A ground-state mean from energy bounds: a compass model on a graph of five sites and five bonds

Each site has a spin ½ with Pauli matrices X, Y, Z, and a string is a product of these. Enclose ⟨O⟩ in any ground state, for
  (a) H = −2X₁X₂ + 2Z₁Z₃ + Y₂Y₃ + X₃X₄ − 2Z₄Z₅
    O = −Z₁Z₃ + Z₄Z₅
  (b) H = −2X₁X₂ − Z₁Z₃ − Y₂Y₃ − 2X₃X₄ − Z₄Z₅
    O = X₁X₂ + X₃X₄
  (c) H = −2X₁X₂ − 2Y₁Y₃ − 2X₂X₃ − 3Z₃Z₄ − 2X₄X₅
    O = Z₃Z₄

Bounds are rounded outwards (lower ones down, upper ones up). Percentages come from the rounded numbers as printed.

(a) For an upper bound, start from the uniform mixture with Z₁Z₃ = −1, Z₄Z₅ = 1. With c = cos θ and s = sin θ, U = exp(iθG/2) has U†PU = cP + i·sPG if P anticommutes with G. Apply U in turn for
  G = Y₁X₂Z₃, c₁ = 21/29, s₁ = 20/29
  G = Z₁Y₂X₃, c₂ = 15/17, s₂ = 8/17
  G = X₃Y₄Z₅, c₃ = 24/25, s₃ = 7/25
Only products of the fixed strings have nonzero means in the starting state, so ⟨X₁X₂⟩ = s₁ = 20/29, ⟨Z₁Z₃⟩ = −c₁c₂c₃ = −1512/2465, ⟨Y₂Y₃⟩ = −c₁s₂c₃ = −4032/12325, ⟨X₃X₄⟩ = −s₃ = −7/25, ⟨Z₄Z₅⟩ = c₃ = 24/25. This gives ⟨H⟩ = −2·(20/29) + 2·(−1512/2465) − 4032/12325 − 7/25 − 2·(24/25) ≤ −5.1332.

If K = H + λO has ⟨K⟩ ≥ L in every state, then in a ground state λ⟨O⟩ is at least L minus the trial energy.

For λ = 1/2, K = −2X₁X₂ + (3/2)Z₁Z₃ + Y₂Y₃ + X₃X₄ − (3/2)Z₄Z₅. On any set of mutually anticommuting strings P, Σ⟨P⟩² ≤ 1, because the operator Σ⟨P⟩P has the mean Σ⟨P⟩² and squares to that same number. These inequalities can be added with weights. The weighted sets
  3 × {X₁X₂, Z₁Z₃, Y₂Y₃}
  2 × {X₃X₄, Z₄Z₅}
add up to 3⟨X₁X₂⟩² + 3⟨Z₁Z₃⟩² + 3⟨Y₂Y₃⟩² + 2⟨X₃X₄⟩² + 2⟨Z₄Z₅⟩² ≤ 5. By Cauchy–Schwarz, with each squared coupling divided by its coefficient in that sum,
  ⟨K⟩² ≤ 5·(4/3 + (9/4)/3 + 1/3 + 1/2 + (9/4)/2) = 485/24,
so ⟨O⟩ ≥ (−√(485/24) + 5.1332)/(1/2) ≥ 1.275.

For λ = −1, K = −2X₁X₂ + 3Z₁Z₃ + Y₂Y₃ + X₃X₄ − 3Z₄Z₅. The weighted sets
  6 × {X₁X₂, Z₁Z₃, Y₂Y₃}
  5 × {X₃X₄, Z₄Z₅}
add up to 6⟨X₁X₂⟩² + 6⟨Z₁Z₃⟩² + 6⟨Y₂Y₃⟩² + 5⟨X₃X₄⟩² + 5⟨Z₄Z₅⟩² ≤ 11. By Cauchy–Schwarz,
  ⟨K⟩² ≤ 11·(4/6 + 9/6 + 1/6 + 1/5 + 9/5) = 143/3,
so ⟨O⟩ ≤ (√(143/3) − 5.1332) ≤ 1.771.

Hence 1.275 ≤ ⟨O⟩ ≤ 1.771, which is 12% of [−2, 2]. Numerically (uncertified) ⟨O⟩ ≈ 1.571.

(b) For an upper bound, start from the uniform mixture with X₁X₂ = X₃X₄ = 1. Apply U in turn for
  G = X₃Y₄Z₅, c₁ = 15/17, s₁ = 8/17
  G = X₁Z₂Y₃, c₂ = 24/25, s₂ = −7/25
  G = Y₁X₂Z₃, c₃ = 24/25, s₃ = 7/25
Then ⟨X₁X₂⟩ = c₂c₃ = 576/625, ⟨Z₁Z₃⟩ = c₂s₃ = 168/625, ⟨Y₂Y₃⟩ = −s₂ = 7/25, ⟨X₃X₄⟩ = c₁c₂c₃ = 1728/2125, ⟨Z₄Z₅⟩ = s₁ = 8/17. This gives ⟨H⟩ = −2·(576/625) − 168/625 − 7/25 − 2·(1728/2125) − 8/17 = −9539/2125 ≤ −4.4889.

For λ = 1, K = −X₁X₂ − Z₁Z₃ − Y₂Y₃ − X₃X₄ − Z₄Z₅. The weighted sets
  6 × {X₁X₂, Z₁Z₃, Y₂Y₃}
  1 × {Z₁Z₃, Y₂Y₃, X₃X₄}
  5 × {X₃X₄, Z₄Z₅}
add up to 6⟨X₁X₂⟩² + 7⟨Z₁Z₃⟩² + 7⟨Y₂Y₃⟩² + 6⟨X₃X₄⟩² + 5⟨Z₄Z₅⟩² ≤ 12. By Cauchy–Schwarz,
  ⟨K⟩² ≤ 12·(1/6 + 1/7 + 1/7 + 1/6 + 1/5) = 344/35,
so ⟨O⟩ ≥ (−√(344/35) + 4.4889) ≥ 1.353.

For λ = −2, K = −4X₁X₂ − Z₁Z₃ − Y₂Y₃ − 4X₃X₄ − Z₄Z₅. The weighted sets
  5 × {X₁X₂, Z₁Z₃, Y₂Y₃}
  1 × {Z₁Z₃, Y₂Y₃, X₃X₄}
  4 × {X₃X₄, Z₄Z₅}
add up to 5⟨X₁X₂⟩² + 6⟨Z₁Z₃⟩² + 6⟨Y₂Y₃⟩² + 5⟨X₃X₄⟩² + 4⟨Z₄Z₅⟩² ≤ 10. By Cauchy–Schwarz,
  ⟨K⟩² ≤ 10·(16/5 + 1/6 + 1/6 + 16/5 + 1/4) = 419/6,
so ⟨O⟩ ≤ (√(419/6) − 4.4889)/2 ≤ 1.934.

Hence 1.353 ≤ ⟨O⟩ ≤ 1.934, which is 15% of [−2, 2]. Numerically ⟨O⟩ ≈ 1.736.

(c) For an upper bound, take these blocks side by side (unnormalized, with Z = 1 on ↑):
  5|↑↑↑⟩ + 2|↑↑↓⟩ + 4|↑↓↑⟩ + 7|↑↓↓⟩ + 7|↓↑↑⟩ + 4|↓↑↓⟩ + 2|↓↓↑⟩ + 5|↓↓↓⟩ on sites 1, 3 and 4, with ⟨X₁⟩ = 43/47, ⟨X₃⟩ = 34/47, ⟨X₄⟩ = 38/47, ⟨Y₁Y₃⟩ = 18/47, ⟨Z₃Z₄⟩ = 27/47
  |↑⟩ + |↓⟩ on site 2, with ⟨X₂⟩ = 1
  |↑⟩ + |↓⟩ on site 5, with ⟨X₅⟩ = 1
A term's mean is the product of its parts' means in the blocks. This gives ⟨H⟩ = −2·(43/47) − 2·(18/47) − 2·(34/47) − 3·(27/47) − 2·(38/47) = −347/47 ≤ −7.3829.

For λ = 1, K = −2X₁X₂ − 2Y₁Y₃ − 2X₂X₃ − 2Z₃Z₄ − 2X₄X₅. The weighted sets
  1 × {X₁X₂, Y₁Y₃}
  1 × {Y₁Y₃, X₂X₃, Z₃Z₄}
  1 × {Z₃Z₄, X₄X₅}
add up to ⟨X₁X₂⟩² + 2⟨Y₁Y₃⟩² + ⟨X₂X₃⟩² + 2⟨Z₃Z₄⟩² + ⟨X₄X₅⟩² ≤ 3. By Cauchy–Schwarz,
  ⟨K⟩² ≤ 3·(4 + 4/2 + 4 + 4/2 + 4) = 48,
so ⟨O⟩ ≥ (−√48 + 7.3829) ≥ 0.454.

For λ = −1, K = −2X₁X₂ − 2Y₁Y₃ − 2X₂X₃ − 4Z₃Z₄ − 2X₄X₅. The weighted sets
  4 × {X₁X₂, Y₁Y₃}
  6 × {Y₁Y₃, X₂X₃, Z₃Z₄}
  5 × {Z₃Z₄, X₄X₅}
add up to 4⟨X₁X₂⟩² + 10⟨Y₁Y₃⟩² + 6⟨X₂X₃⟩² + 11⟨Z₃Z₄⟩² + 5⟨X₄X₅⟩² ≤ 15. By Cauchy–Schwarz,
  ⟨K⟩² ≤ 15·(4/4 + 4/10 + 4/6 + 16/11 + 4/5) = 713/11,
so ⟨O⟩ ≤ (√(713/11) − 7.3829) ≤ 0.669.

Hence 0.454 ≤ ⟨O⟩ ≤ 0.669, which is 11% of [−1, 1]. Numerically ⟨O⟩ ≈ 0.557.